Handy–Bessis bounds for the potential −3x⁶ − 50x⁴ on −1 < x < 1

A particle is held in −1 < x < 1 by hard walls, where ψ = 0. It has H = p² + V, with V = −3x⁶ − 50x⁴ and ħ = 2m = 1. Bound the lowest level, E₀.

Bounds, including derived ones, are rounded outwards (lower ones down, upper ones up). Widths and widening factors come from the printed numbers.

The lowest state has no node, so μₜ = ∫xᵗψ dx are the moments of a positive measure. For a test function h, (H − E)h = R with
  R = −h″ + (−3x⁶ − 50x⁴ − E)h.
At E = E₀, ∫Rψ dx = −σh(−1) − σh(1), where σ = |ψ′| at x = 1. Taking h = xᵗ for even t gives
  −3μₜ₊₆ − 50μₜ₊₄ − Eμₜ − t(t − 1)μₜ₋₂ + 2σ = 0
With μ₀ = 1, in terms of E, μ₂, μ₄ and μ₆,
  σ = 0.5E + 25μ₄ + 1.5μ₆
  μ₈ = (−2 + E − Eμ₂ + 50μ₄ − 47μ₆)/3
  μ₁₀ = (100 − 47E − 36μ₂ + 50Eμ₂ − 2350μ₄ − 3Eμ₄ + 2359μ₆)/9
  μ₁₂ = (−5000 + 2359E + 1800μ₂ − 2500Eμ₂ + 117680μ₄ + 150Eμ₄ − 117923μ₆ − 9Eμ₆)/27
  μ₁₄ = (250000 − 117905E − 9E² − 90000μ₂ + 125000Eμ₂ + 9E²μ₂ − 5882650μ₄ − 7950Eμ₄ + 5894719μ₆ + 873Eμ₆)/81

Their Hankel matrix must be positive, also when weighted by 1 − x². For instance,
  μ₄μ₈ − μ₆² = (−2μ₄ + Eμ₄ − Eμ₂μ₄ + 50μ₄² − 47μ₄μ₆ − 3μ₆²)/3 ≥ 0
  μ₆μ₁₀ − μ₈² = (−4 + 4E − E² − 4Eμ₂ + 2E²μ₂ + 200μ₄ − 100Eμ₄ − 88μ₆ + 47Eμ₆ − E²μ₂² + 100Eμ₂μ₄ − 36μ₂μ₆ − 44Eμ₂μ₆ − 2500μ₄² + 2350μ₄μ₆ − 3Eμ₄μ₆ + 150μ₆²)/9 ≥ 0
Where that fails, some h has R > 0 and is not negative at a wall, which the integral above forbids at E₀. At E = −5,
  h = −x⁴ + 0.6x² + 0.41
  h″ = −12x² + 1.2
  R = 3x¹⁰ + 48.2x⁸ − 31.23x⁶ − 25.5x⁴ + 15x² + 0.85
R is positive for −1 < x < 1, with minimum 0.18 at x ≈ ±0.820. As h > 0 too, the local energy E + R/h exceeds E, and E₀ > −5 (Barta).
At E = −1.07,
  h = x¹⁰ − 1.1x⁸ − 0.99x⁶ + 0.03x⁴ + 0.361x² + 0.6992
  h″ = 90x⁸ − 61.6x⁶ − 29.7x⁴ + 0.36x² + 0.722
  R = −3x¹⁶ − 46.7x¹⁴ + 57.97x¹² + 50.48x¹⁰ − 93.76x⁸ + 40.3931x⁶ − 5.2279x⁴ + 0.02627x² + 0.026144
R is positive for −1 < x < 1, with minimum 0.0041 at x ≈ ±0.763. Also h > 0, so E₀ > −1.07.
At E = 3,
  h = −x⁶ − 10x⁴ + 50x² − 38.6
  h″ = −30x⁴ − 120x² + 100
  R = 3x¹² + 80x¹⁰ + 350x⁸ − 2381.2x⁶ + 1990x⁴ − 30x² + 15.8
R is positive for −1 < x < 1, with minimum 16 at x ≈ ±0.0874. Here h(1) = 0.4, and h changes sign at x ≈ ±0.993. Kept only where h < 0, so that hR < 0, the test function is a trial state of energy below E, so E₀ < 3.
At E = −0.95,
  h = −x¹⁰ + 1.2x⁸ + 0.7x⁶ + 0.04x⁴ − 0.31x² − 0.6299
  h″ = −90x⁸ + 67.2x⁶ + 21x⁴ + 0.48x² − 0.62
  R = 3x¹⁶ + 46.4x¹⁴ − 62.1x¹² − 36.07x¹⁰ + 90.07x⁸ − 49.1453x⁶ + 10.533x⁴ − 0.7745x² + 0.021595
R is positive for −1 < x < 1, with minimum 0.0035 at x ≈ ±0.236. Here h(1) = 0.0001, and h changes sign just inside the walls, so E₀ < −0.95.
The table has the best bounds found as more moments are used, each with an exactly checked h. Diagonalization guides the search for E. The interval's width is relative to the first excitation energy, E₁ − E₀ ≈ 3.30.

moments up to | largest parity block | E₀ | width | seconds
x⁶ | 2 | ≥ −53.1 | — | 0.06
x⁸ | 3 | ≥ −24.8 | — | 0.07
x¹⁰ | 3 | [−3.6, 2.5] | 1.8 | 0.07
x¹² | 4 | [−2.4, 1.6] | 1.2 | 0.06
x¹⁴ | 4 | [−1.6, −0.3] | 0.39 | 0.08
x¹⁶ | 5 | [−1.05, −0.961] | 0.027 | 0.08
x²⁰ | 6 | [−0.998, −0.9870] | 0.0033 | 0.1
x²⁴ | 7 | [−0.99193, −0.99151] | 1.3×10⁻⁴ | 0.1
x²⁸ | 8 | [−0.9917553, −0.9917521] | 9.7×10⁻⁷ | 0.1
x³² | 9 | [−0.99175344, −0.99175336] | 2.4×10⁻⁸ | 0.2

With moments up to x¹⁶: leaving out the matrix weighted by 1 − x² widens the interval to [−1.7, −0.961], by a factor of 8.3.

Let E* be the lowest level for odd states. With test functions x h,
  R = −h″ − 2x⁻¹h′ + (−3x⁶ − 50x⁴ − E)h
  −3μₜ₊₆ − 50μₜ₊₄ − Eμₜ − t(t + 1)μₜ₋₂ + 2σ = 0
  σ = 0.5E + 25μ₄ + 1.5μ₆
  μ₈ = (−6 + E − Eμ₂ + 50μ₄ − 47μ₆)/3
  μ₁₀ = (300 − 47E − 60μ₂ + 50Eμ₂ − 2350μ₄ − 3Eμ₄ + 2359μ₆)/9
At E = 2.1,
  h = x⁸ − 1.9x⁶ + 0.5x⁴ − 0.4x² + 0.801
  h′ = 8x⁷ − 11.4x⁵ + 2x³ − 0.8x
  h″ = 56x⁶ − 57x⁴ + 6x² − 0.8
  R = −3x¹⁴ − 44.3x¹² + 93.5x¹⁰ − 25.9x⁸ − 50.413x⁶ + 38.7x⁴ − 9.16x² + 0.7179
R is positive for −1 < x < 1, with minimum 0.0060 at x ≈ ±0.815. Also h > 0, so E* > 2.1.
At E = 2.6,
  h = −x⁸ + 1.8x⁶ − 0.3x⁴ + 0.34x² − 0.839
  h′ = −8x⁷ + 10.8x⁵ − 1.2x³ + 0.68x
  h″ = −56x⁶ + 54x⁴ − 3.6x² + 0.68
  R = 3x¹⁴ + 44.6x¹² − 89.1x¹⁰ + 16.58x⁸ + 52.837x⁶ − 32.87x⁴ + 5.116x² + 0.1414
R is positive for −1 < x < 1, with minimum 0.0090 at x ≈ ±0.641. Here h(1) = 0.001, and h changes sign just inside the walls, so E* < 2.6.
Moments up to x³² put E* in [2.30363799, 2.30363801], and E* − E₀ in [3.29539135, 3.29539145].